Resonant atoms and molecules on the three-dimensional Lieb lattice at filling 2

Each site of the infinite three-dimensional Lieb lattice (A sites at the corners of cubes and B sites on their edges) holds any number of atoms a and molecules b, with n = n_a + 2n_b. An A site (1/4 of all) has 6 neighbours, and a B site has 2 neighbours.
H = −Σ_⟨ij⟩ K_ij + Σ u_i, with K_ij = a_i†a_j + ½b_i†b_j + h.c. and u = 6n(n − 1) − 6n_b − (3/2)(b†a² + h.c.).
Bound e, the lowest energy per site at mean density ⟨n⟩ = 2.

Bounds and percentage ranges are rounded outwards (lower ends down, upper ends up). Gaps and other percentages come from the printed numbers.

Anderson's bound writes H as a sum of overlapping cluster Hamiltonians h, each at least its lowest level. A chemical potential handles the density: replacing u by v = u − 13n shifts e by −26. Each h conserves N = Σ n, so small N can be diagonalized (levels at or near the minimum are rounded down, to certified floors). For the tail of large N, h is bounded by a sum of one-site floors, since ±K_ij ≤ n_i + n_j, and b†a² + h.c. ≤ 4n_b + ¼n_a(n_a − 1) gives u ≥ −(93/8)n + (45/8)n².
A bond, from A to B, has h = −K₁₂ + (1/6)v₁ + ½v₂. For N = 0…8 the lowest levels are 0, −6.72, −10.529, −12.843, −13.9541, −12.772, −10.184, −6.273, −1.012. For whole n the floor is 0.9375n² − (245/48)n ≥ 5n − 325/12 on A and 2.8125n² − 13.3125n ≥ 5n − 29.625 on B, so h ≥ 5N − 1361/24, which is at least −11.7084 from N = 9 on. So e ≥ 26 + 3/2 × (−13.9541) ≥ 5.068.

Trial states bound e from above. The best Gutzwiller product of one-site states that was found has n = 2 on A, and n = 2 on B. On-site energy 5.326 and hopping 0 give e ≤ 5.326. Products of clusters of 2 and 1 sites, holding 1/6 of the bonds, give 5.315. Those of 3 and 1 sites, holding 1/3 of the bonds, give 5.304. A pair gas starts from n = 2 everywhere, each site in its lowest state, with energy 5.326. Exciting a bond to the normalized first-order correction to its two sites costs Δ = 24.05, with matrix element τ = 1.012. Let ψ be the square root of a distribution that excites disjoint bonds with weight y² each, y = 0.042. As ψ ≥ 0 and no off-diagonal element of H is positive, other hops can be dropped, and a bond that is excited with probability w adds at most w(Δ − 2τ/y). The monomer–dimer recursion gives w ≥ 0.001742. With 3/2 bonds per site that adds at most −0.063, so e ≤ 5.263.

In the table, a cluster's bonds first have equal weights within a class, each with its share of its ends. Then each u, n and bond gets its own weight. The chemical potential is optimized for every entry. Sectors up to the listed N are certified one by one, on symmetric states, which hold the lowest level by Perron–Frobenius. Gaps from the reweighted bounds to 5.263 are relative to T = 0.126, the size of the retained hopping energy in the pair gas.
clusters | sites | N ≤ | states in the largest sector | e ≥ (equal) | e ≥ (reweighted) | gap | seconds
bonds | 2 | 18 | 385 | 5.068 | 5.068 | 155% | 0.3
pairs of adjacent bonds | 3, 3 | 14 | 1124 | 5.161 | 5.193 | 56% | 0.9

Once averaged over the lattice's symmetries, a state has the same ⟨n⟩, ⟨u⟩ and ⟨K⟩ throughout each class, and reweighting exploits that. The optimum of the equally weighted pairs of adjacent bonds has these uncertified averages:
part | averages | its best share of the class's u or K
α: 1 A site of degree 2 | ⟨n⟩ = 2.00, ⟨u⟩ = 5.84 | 0.16
β: 2 B sites of degree 1 | ⟨n⟩ = 2.00, ⟨u⟩ = 5.57 | 0.02
2 bonds α–β | ⟨K⟩ = 0.34 | 0.05
γ: 1 B site of degree 2 | ⟨n⟩ = 2.00, ⟨u⟩ = 5.51 | 0.98
δ: 2 A sites of degree 1 | ⟨n⟩ = 2.00, ⟨u⟩ = 5.50 | 0.84
2 bonds γ–δ | ⟨K⟩ = 0.22 | 0.95
After reweighting, ⟨u⟩ = 5.52 on A sites, ⟨u⟩ = 5.52 on B sites and ⟨K⟩ = 0.22 on bonds. Leaving the weights of n, of u or of the bonds unoptimized gives 5.170, 5.166 or 5.171. With all weights free, also making equivalent sites agree on every P(n) up to n = 5 gives 5.199. Thus 5.199 ≤ e ≤ 5.263, and the Gutzwiller bound is too high by 50% to 101% of T.

With the hopping scaled by s, using reweighted pairs of adjacent bonds:
s | e ≥ | Gutzwiller e ≤
1/4 | 5.319 | 5.326
1/2 | 5.298 | 5.326
3/4 | 5.259 | 5.326
5/4 | 5.083 | 5.326
3/2 | 4.829 | 5.326
2 | 3.230 | 4.240
As e is concave in s, the true hopping energy at s = 1 is at least (5.083 − 5.263)/0.25 = −0.72 and at most (5.263 − 5.319)/0.75 < −0.074.